Building the Kantorovich potential of three electrons on 10 sites of a simple cubic lattice

A finite lattice model has three electrons, at most two per site. The sites are A (0,0,0), B (1,0,0), C (0,1,0), D (1,1,0), E (0,2,0), F (1,2,0), G (2,2,0), H (0,3,0), J (0,1,1), K (1,2,1). The Coulomb pair energy 60/r is rounded to w = 60, 42, 35, 30, 27, 24, 21, 20, 19 at squared distances r² = 1, 2, 3, 4, 5, 6, 8, 9, 10. A pair on one site has w = 180. The mean occupations are ρ = A 0.15, B 0.1, C 0.2, D 0.15, E 0.4, F 0.3, G 0.15, H 1.15, J 0.15, K 0.25. A plan is a mixture of configurations (lists of occupied sites) with these means, and V is the least mean repulsion of any plan. No quantum state with these occupations has less.

The pair energies are
    A   B   C   D   E   F   G   H   J   K
A 180  60  60  42  30  27  21  20  42  24
B     180  42  60  27  30  27  19  35  27
C         180  60  60  42  27  30  60  35
D             180  42  60  42  27  42  42
E                 180  60  30  60  42  42
F                     180  60  42  35  60
G                         180  27  24  42
H                             180  27  35
J                                 180  42
K                                     180

Given any potential u on the sites, call a configuration's repulsion minus its sum of u its net energy. If c is the lowest of the 210 net energies, averaging gives V ≥ c + Σ u_i ρ_i. Start from the potential of ρ less the one unit of charge nearest the site (its own first), rounded: u = A 45, B 45, C 67, D 67, E 98, F 84, G 53, H 95, J 61, K 70. The lowest is FHJ, with c = 104 − 84 − 95 − 61 = −136, so V ≥ −136 + 242.95 = 106.95.

If every lowest configuration has at most k electrons in a set S, but ρ(S) > k, raising u on S by δ gains δ(ρ(S) − k), until a fuller configuration ties. Each step scans many sets for an S with a large gain. It lists the configurations that are lowest, then one that ties with them soonest and its present net energy.
1. S = H has ρ = 1.15 but gets 1 from FHJ. DHH has 2 there, at 234 − 67 − 95 − 95 = −23, so δ = 113. Now u = (45, 45, 67, 67, 98, 84, 53, 208, 61, 70), c = −249, V ≥ 123.9.
2. S = EK has ρ = 0.65 but gets none from DHH, FHJ. BEH has 1 there, at 106 − 45 − 98 − 208 = −245, so δ = 4. Now u = (45, 45, 67, 67, 102, 84, 53, 208, 61, 74), c = −249, V ≥ 126.5.
3. S = CEFGH has ρ = 2.2 but gets 2 from BEH, CHK, DHH, FHJ. EGH has 3 there, at 117 − 102 − 53 − 208 = −246, so δ = 3. Now u = (45, 45, 70, 67, 105, 87, 56, 211, 61, 74), c = −255, V ≥ 127.1.
4. S = ADEFK has ρ = 1.25 but gets 1 from BEH, CHK, DHH, EGH, FHJ. AFH has 2 there, at 89 − 45 − 87 − 211 = −254, so δ = 1. Now u = (46, 45, 70, 68, 106, 88, 56, 211, 61, 75), c = −256, V ≥ 127.35.
5. S = ACEHJ has ρ = 2.05 but gets 2 from AFH, BEH, CHK, DEH, DHH, EGH, FHJ. AEH has 3 there, at 110 − 46 − 106 − 211 = −253, so δ = 3. Now u = (49, 45, 73, 68, 109, 88, 56, 214, 64, 75), c = −262, V ≥ 127.5.
6. S = EFHK has ρ = 2.1 but gets 2 from AEH, AFH, BEH, CHK, DEH, DHH, EGH, FHJ. EHK has 3 there, at 137 − 109 − 214 − 75 = −261, so δ = 1. Now u = (49, 45, 73, 68, 110, 89, 56, 215, 64, 76), c = −264, V ≥ 127.6.
7. S = CEFH has ρ = 2.05 but gets 2 from AEH, AFH, BEH, CHK, DEH, DHH, EGH, EHK, FHJ. CFH has 3 there, at 114 − 73 − 89 − 215 = −263, so δ = 1. Now u = (49, 45, 74, 68, 111, 90, 56, 216, 64, 76), c = −266, V ≥ 127.65.

The lowest configurations can now be mixed into ρ, and such a plan attains the bound:
probability | configuration | repulsion | sum of u
0.15 | CHK | 30 + 35 + 35 = 100 | 366
0.15 | DHH | 27 + 27 + 180 = 234 | 500
0.15 | EGH | 30 + 60 + 27 = 117 | 383
0.15 | FHJ | 42 + 35 + 27 = 104 | 370
0.1 | AFH | 27 + 20 + 42 = 89 | 355
0.1 | BEH | 27 + 19 + 60 = 106 | 372
0.1 | EHK | 60 + 42 + 35 = 137 | 403
0.05 | AEH | 30 + 20 + 60 = 110 | 376
0.05 | CFH | 42 + 30 + 42 = 114 | 380
Hence V = 0.15·100 + 0.15·234 + 0.15·117 + 0.15·104 + 0.1·89 + 0.1·106 + 0.1·137 + 0.05·110 + 0.05·114 = 127.65, which is 175.41 below the mean field, ½Σ_ij w_ij ρ_i ρ_j ≈ 303.06. Relative to that 175.41, the gap was 12% initially, 0.66% after step 2, 0.17% after step 4 and 0.029% after step 6.